CO¹³⁺ at a bond length of 0.5, 4dδ state: a lower bound for an excited state, by cutting at its nodes

An electron moves around two fixed nuclei on the z axis: A, of charge 8, at z = −0.25, and B, of charge 6, at z = 0.25. Its distances are a from A and b from B. In atomic units, without the constant Coulomb energy between A and B,
  H = −∇²/2 + V, with V = −8/a − 6/b.
Use the prolate spheroidal coordinates λ = 2(a + b) and μ = 2(a − b), and let p = λ² − μ², so that λ ≥ 1, −1 ≤ μ ≤ 1 and V = 8μ/p − 56λ/p. The eigenfunctions with angular momentum 2 about the axis can be taken to be (x + iy)² times a function of λ times a function of μ. E is the energy of the one with one node in λ and no nodes in μ, named here by its united-atom limit. Numerically, E ≈ −5.66034 (computed). The task is to prove E ≥ −5.67 without a basis set.

With the factor (x + iy)² taken out, 0.125p(H + 5.67) acts as the sum of
  L = −(λ² − 1)∂²/∂λ² − 6λ∂/∂λ + 0.70875λ² − 7λ and
  M = −(1 − μ²)∂²/∂μ² + 6μ∂/∂μ + μ − 0.70875μ².
Let F be L's eigenvalue with one node, and G be M's with no nodes. If −5.67 is replaced by a higher energy, F + G falls, because p > 0, and it vanishes at E. So the claim is that F + G ≥ 0. Numerically F ≈ 0.1513 and G ≈ −0.1270, so the two lower bounds can afford to lose 0.0243 between them.

To bound an eigenvalue with n nodes, cut the range at any n points. Vanishing there is n conditions, so by the min–max principle the eigenvalue is at least the lowest of the pieces' own lowest eigenvalues, for functions that vanish at the cuts. Nothing is lost if the cuts are at the true nodes. By Barta's inequality, a piece's lowest eigenvalue is at least the infimum of w = Lφ/φ, or Mφ/φ, for any smooth φ that is positive inside it. Take φ to be exp(−S) times a factor that vanishes at the cuts, with separate coefficients in S on each piece. The terms to try are drawn at random from a short list. They are judged by the total over the pieces, since moving the cuts can share out a gain. Optimized values are only computed. The losses come from the printed numbers, as does the final percentage, which is rounded up.

A hydrogen-like 4d orbital with this energy has its radial node at r ≈ 0.891. At that distance from the axis in the midplane, λ = √(1 + 16r²), so first cut at λ = 3.7. With only λ in S, some piece has no bound (computed), so include ln(λ) too.
On 1 ≤ λ ≤ 3.7, with φ = (3.7 − λ) exp(−αλ − β ln(λ)),
  w = −β(λ² − 1)/λ² + 6β + (6α − 7)λ + 0.70875λ² − 2β(λ² − 1)/(λ(3.7 − λ)) − 2α(λ² − 1)/(3.7 − λ) + 6λ/(3.7 − λ) − (β/λ + α)²(λ² − 1).
The best choice is α ≈ 0.871 and β ≈ −0.033, for which inf w ≈ 0.96.
On λ ≥ 3.7, with φ = (λ − 3.7) exp(−αλ − β ln(λ)),
  w = −β(λ² − 1)/λ² + 6β + (6α − 7)λ + 0.70875λ² + 2β(λ² − 1)/(λ(λ − 3.7)) + 2α(λ² − 1)/(λ − 3.7) − 6λ/(λ − 3.7) − (β/λ + α)²(λ² − 1).
The best choice is α ≈ 0.788 and β ≈ 0.321, for which inf w ≈ −1.41.

μ needs no cut.
On −1 ≤ μ ≤ 1, with φ = exp(−αμ),
  w = −α²(1 − μ²) + (1 − 6α)μ − 0.70875μ².
The best choice is α ≈ 0.167, for which inf w ≈ −0.71.

Round 1. The bounds lose 1.6 on F and 0.58 on G, so work on F. The lowest piece is λ ≥ 3.7. A piece's level rises as it shrinks, so adjust the cut numerically, towards equal bounds. Rounded, the new cut is at λ = 3.971, and inf w on the pieces is 0.1371 and 0.1395.

Round 2. The bounds lose 0.014 on F and 0.58 on G, so work on G. The best S is about 0.1667μ, for which w is −0.58, −0.20, −0.03, −0.14 and −0.46 at μ = −0.9, −0.5, 0, 0.4 and 0.8. Try another term in S:
  term | inf w
  μ² | −0.1307
  ln(1 + μ²) | −0.1986
  μ⁶ | −0.3386
  μ³ | −0.7087
  ln(2 − μ) | −0.1704
Keep μ², so that S = αμ + βμ².

The bounds are now about 0.1371 and −0.1307, whose sum is safely positive. So it is enough to prove F ≥ 0.134 and G ≥ −0.134. On each piece, try subsets of the terms, and keep the fewest that leave room for rounding. Round their coefficients one at a time, optimizing the rest again. With these rounded coefficients, each piece's inequality is one for a polynomial on an interval, and is proved by Bernstein subdivision:
  1 ≤ λ ≤ 3.971: φ = (3.971 − λ) exp(−S) with S = 0.825λ − 0.09 ln(λ) gives w ≥ 0.134
  λ ≥ 3.971: φ = (λ − 3.971) exp(−S) with S = 0.8394λ − 0.13 ln(λ) gives w ≥ 0.134
  −1 ≤ μ ≤ 1: φ = exp(−S) with S = 0.17μ − 0.05μ² gives w ≥ −0.134
Hence F + G ≥ 0, and E ≥ −5.67, which is within 0.18% of the computed E.